Whole electrons as constraints: TlF as its bond stretches, (8e, 7o)

The bond length is set to r = 2.09, 4.2, 5.2 and 6.7 Å. At each point H is the Coulomb Hamiltonian of 8 electrons in the 7 active orbitals of a ¹A₁ CASSCF/def2-SVP (core potential on Tl) solution, with 11 inner orbitals (6 a₁, 1 a₂, 2 b₁, 2 b₂) kept full. This finite model is defined by its integrals in double precision, and its lower bounds say nothing about the continuum.

The active orbitals are rotated to diagonalize their Löwdin population on one side of the bond, A (Tl), assigned to A if that exceeds ½, and made natural within each side. At 6.7 Å, A has orbital 1 of these (C2v labels), where outer means beyond the valence shells:
1 (a₁): Tl 6pσ
2 (a₁): F 2sσ
3 (b₁): F 2pπ
4 (b₂): F 2pπ
5 (a₁): F 2pσ
6 (b₁): outer F pπ
7 (b₂): outer F pπ

E(r) is H's lowest singlet eigenvalue, in millihartree (mEh) from −271.008 hartree, and the stretching energy is E(6.7 Å) − E(2.09 Å). Do the density-matrix lower bounds share out fractions of an electron, and what does it buy to forbid that?

Energy bounds are rounded outwards (lower ones down, upper ones up). The gaps and percentages that follow come from the printed numbers.

⟨H⟩ is linear in the one- and two-electron density matrices (the moments), so its minimum under conditions that every state obeys is a lower bound, here certified in interval arithmetic. The minimizing moments are called the optimum. With annihilators a, occupations n = a†a and their total N, ⟨B†B⟩ ≥ 0 for any linear combination B of monomials aa (D), a†a† (Q) or a†a (G). For aaa (T1) or a†aa (T2), the three-electron terms cancel in ⟨B†B + BB†⟩ ≥ 0. The moments are spin-invariant, and obey the sum rules ⟨X(N − 8)⟩ = ⟨XS_z⟩ = 0 for X = 1 or a†a.

A count K, meaning a sum of occupations with integer coefficients, has integer eigenvalues, so ⟨(K − j)(K − j − 1)⟩ ≥ 0 for every whole j. This cut is linear in the moments. It says that if ⟨K⟩ has the fractional part f, then K's variance is at least f(1 − f), where G only asks for 0.

Full CI gives a numerically exact trial state Ψ, and a stretching energy of 178.264 mEh. Each lower bound below is followed by its gap to the trial energy, as a share of that. N_A counts the active electrons on A, and is listed by its mean and variance (rounded and uncertified).
r | E ≤ | N_A in Ψ | E ≥ by DQG | its N_A | E ≥ by DQG+T1+T2 | its N_A
2.09 Å | 0.296 | 0.610, 0.375 | −1.72 (1.1%) | 0.611, 0.372 | 0.070 (0.13%) | 0.610, 0.375
4.2 Å | 161.601 | 0.455, 0.294 | 159.44 (1.2%) | 0.456, 0.289 | 161.395 (0.12%) | 0.455, 0.294
5.2 Å | 177.166 | 0.981, 0.019 | 173.29 (2.2%) | 0.979, 0.022 | 177.078 (0.049%) | 0.981, 0.019
6.7 Å | 178.560 | 1.000, 0.000 | 174.83 (2.1%) | 0.997, 0.003 | 178.478 (0.046%) | 1.000, 0.000
At 6.7 Å neither optimum clearly breaks the cut for N_A, but other counts can still be too sharp.

At 6.7 Å, Ψ has the leading weights |1222100⟩ 0.989, |1211111⟩ 0.0048, |1202120⟩ 0.0026, |1220102⟩ 0.0026 (digits are occupations), and the mean occupations 1.00, 2.00, 1.99, 1.99, 1.00, 0.01, 0.01. The DQG optimum has 1.00, 2.00, 1.98, 1.98, 1.02, 0.01, 0.01. A search over coefficients 0 and ±1 now adds, at first one at a time, cuts that are violated by over 0.001 (n with no arrow counts both spins). Each line describes the optimum under the cuts above it, only the first few are shown, and a sum marked ≈ was taken before rounding. From DQG, each line's cut is the best of up to six tried.

From DQG, where E ≥ 174.83:
K = n₁ + n₆↓ − n₄ − n₇↑ has the mean −0.9806 and the variance 0.0136, below 0.0194×0.9806 = 0.0190 (in Ψ, −0.9900 and 0.0127). Imposing ⟨K(K + 1)⟩ ≥ 0 gives E ≥ 174.88, with 1.3% of the gap closed.
K = n₂ + n₃ + n₆ has the mean 3.9873 and the variance 0.0096, below 0.9873×0.0127 = 0.0125 (in Ψ, 3.9999 and 0.0005). Imposing ⟨(K − 3)(K − 4)⟩ ≥ 0 gives E ≥ 174.94, with 2.9% of the gap closed so far.
K = n₃ + n₅ + n₆ has the mean 3.0155 and the variance 0.0105, below 0.0155×0.9845 = 0.0153 (in Ψ, 3.0003 and 0.0007). Imposing ⟨(K − 3)(K − 4)⟩ ≥ 0 gives E ≥ 174.99, with 4.3% of the gap closed so far.
K = n₁ + n₂↑ + n₄↓ + n₅↓ + n₇↓ − n₂↓ has the mean 2.5035 and the variance 0.2488, below 0.5035×0.4965 = 0.2500 (in Ψ, 2.4999 and 0.2502). Imposing ⟨(K − 2)(K − 3)⟩ ≥ 0 gives E ≥ 175.04, with 5.6% of the gap closed so far.
K = n₂↑ + n₄↓ + n₅↑ + n₇↓ has the mean 2.5054 and the variance 0.2488, below 0.5054×0.4946 = 0.2500 (in Ψ, 2.5001 and 0.2505). Imposing ⟨(K − 2)(K − 3)⟩ ≥ 0 gives E ≥ 175.07, with 6.4% of the gap closed so far.

At 4.2 Å, the orbitals are 1 [partly outer Tl pσ, a₁], 2 [F 2sσ, a₁], 3 [F 2pπ, b₁], 4 [F 2pπ, b₂], 5 [F 2pσ, a₁], 6 [outer F pπ, b₁] and 7 [outer F pπ, b₂], with the first on A. Ψ has the leading weights |0222200⟩ 0.559, |1222100⟩ 0.400, |2222000⟩ 0.019, |0211211⟩ 0.0023, and the mean occupations 0.45, 2.00, 1.98, 1.98, 1.55, 0.02, 0.02. The DQG optimum has 0.46, 2.00, 1.98, 1.98, 1.54, 0.02, 0.02.

From DQG, where E ≥ 159.44:
K = n₃ + n₄ + n₆ + n₇↓ − n₁ − n₂↑ − n₅ has the mean 0.9910 and the variance 0.0073, below 0.9910×0.0090 = 0.0089 (in Ψ, 0.9919 and 0.0121). Imposing ⟨K(K − 1)⟩ ≥ 0 gives E ≥ 159.45, with 0.5% of the gap closed.
K = n₁ + n₂↑ + n₅ + n₆↑ has the mean 3.0088 and the variance 0.0076, below 0.0088×0.9912 = 0.0087 (in Ψ, 3.0081 and 0.0088). Imposing ⟨(K − 3)(K − 4)⟩ ≥ 0 gives E ≥ 159.46, with 0.9% of the gap closed so far.

The lower bounds after up to 12 such cuts each, with the share of each gap that the cut for N_A alone closes, and that all of them close (– if the search found none violated by over 0.001 at the start, or there was no gap):
r | DQG and cuts | N_A alone | all cuts | DQG+T1+T2 and cuts | N_A alone | all cuts
2.09 Å | −1.72 (1.1%) | – | – | 0.070 (0.13%) | – | –
4.2 Å | 159.46 (1.2%) | – | 0.9% | 161.395 (0.12%) | – | –
5.2 Å | 173.43 (2.1%) | – | 3.6% | 177.078 (0.049%) | – | –
6.7 Å | 175.13 (1.9%) | – | 8.0% | 178.478 (0.046%) | – | –

At 6.7 Å, DQG with cuts (5.1 s, the whole search included) is still looser than DQG+T1+T2 without (1.3 s). In this orbital space the stretching energy is at least 174.83 − 0.296 = 174.534 mEh by DQG, and at least 178.478 − 0.296 = 178.182 by DQG+T1+T2.